The best order of 7 unequal inverse-square repellers on a ring

7 classical particles move on a circle of radius 1: 3 of kind A (charge q = 3), 1 of kind B (charge q = 4), 2 of kind C (charge q = 6) and 1 of kind D (charge q = 9). A pair at chord distance r adds qq′/r². Find the order in the ground state, and enclose its energy E₀.

Bounds, including the cost of other orders, are rounded outwards (lower ones down, upper ones up), and the closest rival's energy down and its slack up. Percentages come from the printed bounds.

Clusters first. Each pair is best off diametrically opposite, which gives AA 3 × 2.25, AB 3 × 3, AC 6 × 4.5, AD 3 × 6.75, BC 2 × 6, BD 1 × 9, CC 1 × 9, CD 2 × 13.5. So E₀ ≥ 120. The sum of a triple's three such pair energies has the minimum (certified as below) AAA 9.000 (×1), AAB 10.968 (×3), AAC 14.763 (×6), AAD 20.250 (×3), ABC 17.770 (×6), ABD 24.235 (×3), ACC 23.562 (×3), ACD 31.919 (×6), BCC 27.825 (×1), BCD 37.337 (×2), CCD 47.725 (×1). Each pair lies in 5 triples, and dividing the total by 5 gives E₀ ≥ 156.59. The 35 clusters of 4, divided by 10, give 192.72. The 21 clusters of 5, divided by 10, give 229.03.

In a fixed cyclic order a pair's angle θ stays between 0 and 2π, and with r = 2 sin(θ/2) its energy has a second derivative of at least (1/8)qq′. Under shifts δ with Σqδ = 0, the pairs' Taylor terms ½ × (1/8)qq′(δ − δ′)² add up to (17/8)Σqδ², as Σq = 34. So trial angles with net torques G (per radian) bound their whole order by E ≥ E_trial − Σ (2/17)G²/q. Take ABCACAD at 0, 44.3, 97.6, 147.2, 196.9, 247, 303.7 degrees. For each later particle, a row gives the distance, the pair energy and the torque on that particle, each calculated from the angles.
A₁ | 0.754, 21.103928, 51.843 | 1.505, 7.94873, 6.959 | 1.919, 2.444899, 0.72 | 1.978, 4.599314, −0.683 | 1.668, 3.235708, −2.142 | 0.944, 30.326476, −56.677
B₂ | 0.897, 29.822937, 59.425 | 1.564, 4.904966, 3.909 | 1.943, 6.356554, 1.55 | 1.961, 3.120874, −0.626 | 1.539, 15.203327, −12.622
C₃ | 0.839, 25.576894, 55.353 | 1.524, 15.495817, 13.165 | 1.929, 4.83678, 1.323 | 1.948, 14.225294, −3.297
A₄ | 0.84, 25.480576, 55.019 | 1.53, 3.845465, 3.238 | 1.958, 7.042033, 1.465
C₅ | 0.847, 25.101076, 53.707 | 1.606, 20.945953, 15.556
A₆ | 0.95, 29.934996, 55.479
particle | G | slack
A₁ | −0.02 | 1.57×10⁻⁵
B₂ | 0.207 | 0.00126
C₃ | −0.16 | 0.000502
A₄ | 0.26 | 0.00265
C₅ | −0.212 | 0.000881
A₆ | 0.021 | 1.73×10⁻⁵
D₇ | −0.096 | 0.000120
The rows' pair energies sum to 69.659055 + 59.408658 + 60.134785 + 36.368074 + 46.047029 + 29.934996. The minimum for ABCACAD is therefore in [301.5471, 301.5526].

trial for ABCACAD | lower | upper | gap/E₀
equal spacing | 198 | 306 | 36%
equilibrium rounded to 5° | 262 | 303 | 14%
equilibrium rounded to 1° | 300.1 | 301.6 | 0.50%
equilibrium rounded to 0.1° | 301.5471 | 301.5526 | 0.0018%
Measured from the final upper bound, the cluster bounds leave 60%, 48%, 36% and 24%.

The closest rival, ABCADAC, taken at 0, 43.9, 97.1, 147.2, 203.9, 260.6, 310.7, has the torques 0.077, −0.13, −0.127, 0.025, 0.144, 0.169, −0.157, so it can't go below its energy less its slack, 301.690 − 0.003 = 301.687. Certifying all 30 orders (up to rotation and reflection) at their equilibria, in interval arithmetic, took 0.07 s. The table has the lowest 14 and the highest two.
rank | order | spacings, each to the nearest degree | E, at least
1 | ABCACAD | 44, 53, 50, 50, 50, 57, 56 | 301.5524
2 | ABCADAC | 44, 53, 50, 57, 57, 50, 49 | 301.690
3 | ABDACAC | 44, 60, 57, 50, 50, 50, 49 | 301.804
4 | AACBCAD | 41, 49, 53, 54, 50, 57, 56 | 301.804
5 | AACACBD | 41, 49, 50, 50, 54, 61, 56 | 302.069
6 | ABACCAD | 44, 44, 49, 60, 50, 57, 56 | 302.138
7 | AACCBAD | 41, 49, 60, 53, 44, 56, 56 | 302.150
8 | AACADBC | 40, 49, 50, 57, 61, 54, 49 | 302.268
9 | AACCABD | 41, 49, 60, 50, 44, 60, 56 | 302.371
10 | AABCCAD | 40, 44, 53, 60, 50, 57, 56 | 302.403
11 | AABDACC | 40, 44, 60, 57, 50, 60, 49 | 302.69
12 | ABACACD | 44, 44, 49, 50, 50, 68, 56 | 302.82
13 | AACBACD | 41, 49, 53, 44, 50, 68, 56 | 302.94
14 | ABACADC | 44, 43, 49, 50, 57, 68, 49 | 302.97
29 | AABACDC | 40, 43, 43, 49, 68, 68, 49 | 304.64
30 | AAABCDC | 40, 40, 43, 53, 68, 68, 49 | 305.08
The first equilibrium's energy is at most 301.5525. So 301.5524 ≤ E₀ ≤ 301.5525, and the ground state is ABCACAD. Any inequivalent order costs at least 0.13 more, about 0.043% of E₀.